Bounds on ground-state correlations in the ionic Hubbard model on the decorated diamond lattice at n = 1

Spin-½ electrons move on an infinite three-dimensional lattice with sites A, B, C, D, E and F in each cell. Each cell's bonds, with the far end's cell offset in brackets, are A–C, B–C, B–D, B–E, B–F, D–A(1,0,0), E–A(0,1,0), F–A(0,0,1). Coordination numbers are 4 for A and B, and 2 for C, D, E and F.

  H = −Σ_bonds t T_ij + Σ_sites [(U/2) q_i² + ε q_i],

with T_ij = Σ_σ (c†_iσ c_jσ + h.c.) and q_i = n_i − 1. Here t = 1 and U = 6; ε = 2 on A and B; ε = −2 on C, D, E and F. There is n = 1 electron per site, and e is the ground-state energy per site. What can be proved about ⟨q(C000)²⟩ and ⟨q(C000)⟩ and about other local means, in any ground state averaged over the translations and point symmetries of H? Sites are named by position, so B100 is site B of cell (1,0,0).

Bounds and proved ranges are rounded outwards (lower ends down, upper ends up). Percentages and ratios come from the printed numbers.

Averaging also over spin rotations changes none of the means bounded here. The state's expectation values (moments) have the given density, and obey four more kinds of constraint. Minimizing and maximizing a mean over all symmetric moments that do so is a semidefinite program, whose dual certifies the range.

Positivity: ⟨O†O⟩ ≥ 0 for every O on one bond, and for all linear combinations of the following. Operators are taken from windows: those of radius 0 to 4, counted in bonds, around the site C000 hold 1, 3, 9, 15 and 33 sites. The largest supplies c_i; b_i. That of radius 3 supplies S_i; {n_i, n_i²}; c_i c_i; c†_i c_j; c_i c_j; q_i c_j; S_i c_j; c†_i c_j c_j; S_i S_j. Here a pair i, j is a bond; b_iσ = (2n_i,−σ − 1)c_iσ; S is the spin. Adjoints and all spin components are included. These involve 840 moments and give e ≥ −0.682.

Energy: a ground state lies below every trial state. Uncorrelated sites, filled at random so as to minimize just the on-site terms, have energy 0. A Hartree–Fock state (local spins up to 0.41, a net spin of 0.17 per site) gives e ≤ −0.559. Separate rods holding 7/8 of the bonds, in matrix-product states of bond dimension 120, give e ≤ −0.540. So the moments' energy is held below −0.559.

Stationarity: ⟨[H, O]⟩ = 0 for every number-conserving O. A search among O of low degree gave 35 independent equations with no new moments, raising the bound to −0.680. Examples follow. We write P_ij = c†_i↑ c†_i↓ c_j↓ c_j↑ + h.c., X_ij = Σ_σ (c†_iσ c_jσ + h.c.)(n_i,−σ − ½), Y_ij = Σ_σ (c†_iσ c_jσ + h.c.)(n_i,−σ − n_j,−σ)², S_ij = ½ c†_i σ c_j + h.c. (σ being the Pauli matrices) and R_kij = c†_k↑ c†_k↓ (c_i↓ c_j↑ + c_j↓ c_i↑) + h.c.
O = Σ_σ (n_i,−σ − ½) c†_iσ c_jσ − h.c., with i = C100, j = A100, gives after merging equivalent terms
  −1 + 2⟨q(C100)²⟩ − ⟨q(A100) q(C100)⟩ + 4⟨S(A100)·S(C100)⟩ + 2⟨P(A100,C100)⟩ − 4⟨X(C100,A100)⟩ + 3⟨Y(A100,C100)⟩ + 3⟨X(D000,C100)⟩ − 0.5⟨q(C100) T(A100,B100)⟩ + 2⟨S(C100)·S(A100,B100)⟩ + ⟨R(C100,A100,B100)⟩ = 0.
Without stationarity, the moments found at the lowest and highest ⟨q(C000)²⟩ make it −1.08 and 0.94.
O = Σ_σ (n_i,−σ − ½) c†_iσ c_jσ − h.c., with i = A100, j = C100, gives after merging equivalent terms
  −1 + 2⟨q(A100)²⟩ + ⟨X(A100,B100)⟩ − ⟨q(A100) q(C100)⟩ + 4⟨S(A100)·S(C100)⟩ + 2⟨P(A100,C100)⟩ + 4⟨X(A100,C100)⟩ + 3⟨Y(A100,C100)⟩ − 1.5⟨q(A100) T(D000,C100)⟩ + 6⟨S(A100)·S(D000,C100)⟩ + 3⟨R(A100,D000,C100)⟩ = 0.
Without stationarity, the moments found at the lowest and highest ⟨q(C000)²⟩ make it −1.07 and 0.34.
O = Σ_σ c†_iσ c_jσ − h.c., with i = C100, j = A100, gives after merging equivalent terms
  −2⟨q(A100)⟩ + 2⟨q(C100)⟩ − ⟨T(A100,B100)⟩ − 4⟨T(A100,C100)⟩ − 6⟨X(A100,C100)⟩ + 6⟨X(C100,A100)⟩ + 3⟨T(D000,C100)⟩ = 0.
Without stationarity, the moments found at the lowest and highest ⟨q(C000)²⟩ make it −0.74 and 0.65.

Stability: the state is a ground state of H − μN for some chemical potential μ, so ⟨O†[H − μN, O]⟩ ≥ 0. This is imposed for linear combinations of one-site operators from the window of radius 3. Since μ is unknown, they have to conserve N. For Hermitian O it is the sum rule ⟨[O, [H, O]]⟩ ≥ 0:
  O = q(C000) gives 2⟨T(A000,C000)⟩ ≥ 0.

The table has the proved ranges as constraints are added, and then as some are weakened again.
constraints | ⟨q(C000)²⟩ | ⟨q(C000)⟩ | seconds
single bonds and energy | 0.012 to 0.721 | −0.178 to 0.423 | <0.1
positivity and energy | 0.063 to 0.318 | 0.010 to 0.263 | 12
+ stationarity | 0.113 to 0.268 | 0.075 to 0.196 | 11
+ stability | 0.113 to 0.268 | 0.075 to 0.196 | 12
no energy ceiling | 0.000 to 1.000 | −0.406 to 0.429 | 9
no energy ceiling and no stability | 0.000 to 1.000 | −0.489 to 0.442 | 9
For ⟨q(C000)²⟩, stationarity narrows the range by 39%. With no ceiling it is 6.5 times as wide. For ⟨q(C000)⟩, stationarity narrows the range by 52%. With no ceiling it is 6.9 times as wide, and there stability cuts 10% of the range.

With all constraints, the proved ranges are these, beside uncertified values.
mean | bonds apart | proved range | best trial state
⟨q(C000)⟩ | 0 | 0.075 to 0.196 | 0.125
⟨q(A000)⟩ | 0 | −0.391 to −0.150 | −0.251
⟨q(C000)²⟩ | 0 | 0.113 to 0.268 | 0.177
⟨q(A000)²⟩ | 0 | 0.214 to 0.489 | 0.334
⟨T(A000,C000)⟩ | 1 | 0.589 to 0.813 | 0.684
⟨T(A000,B000)⟩ | 2 | −0.343 to 0.381 | −0.025
⟨T(C000,D000)⟩ | 2 | −0.101 to 0.215 | 0.092
⟨S(A000)·S(C000)⟩ | 1 | −0.301 to −0.067 | −0.170
⟨S(A000)·S(B000)⟩ | 2 | −0.326 to 0.250 | 0.099
⟨S(C000)·S(D000)⟩ | 2 | −0.166 to 0.250 | 0.166
⟨q(A000) q(C000)⟩ | 1 | −0.180 to −0.028 | −0.096
⟨q(A000) q(B000)⟩ | 2 | −0.103 to 0.256 | 0.062
⟨q(C000) q(D000)⟩ | 2 | −0.028 to 0.130 | 0.012
⟨P(A000,C000)⟩ | 1 | 0.014 to 0.072 | 0.053

The sign of the spin correlation is antiferromagnetic for ⟨S(A000)·S(C000)⟩, and left open for ⟨S(A000)·S(B000)⟩ and ⟨S(C000)·S(D000)⟩. The ranges prove, for instance, ⟨q(C000)⟩ > ⟨q(A000)⟩. The energy itself is known to 22% of the 0.559 gained over the uncorrelated sites: −0.680 ≤ e ≤ −0.559.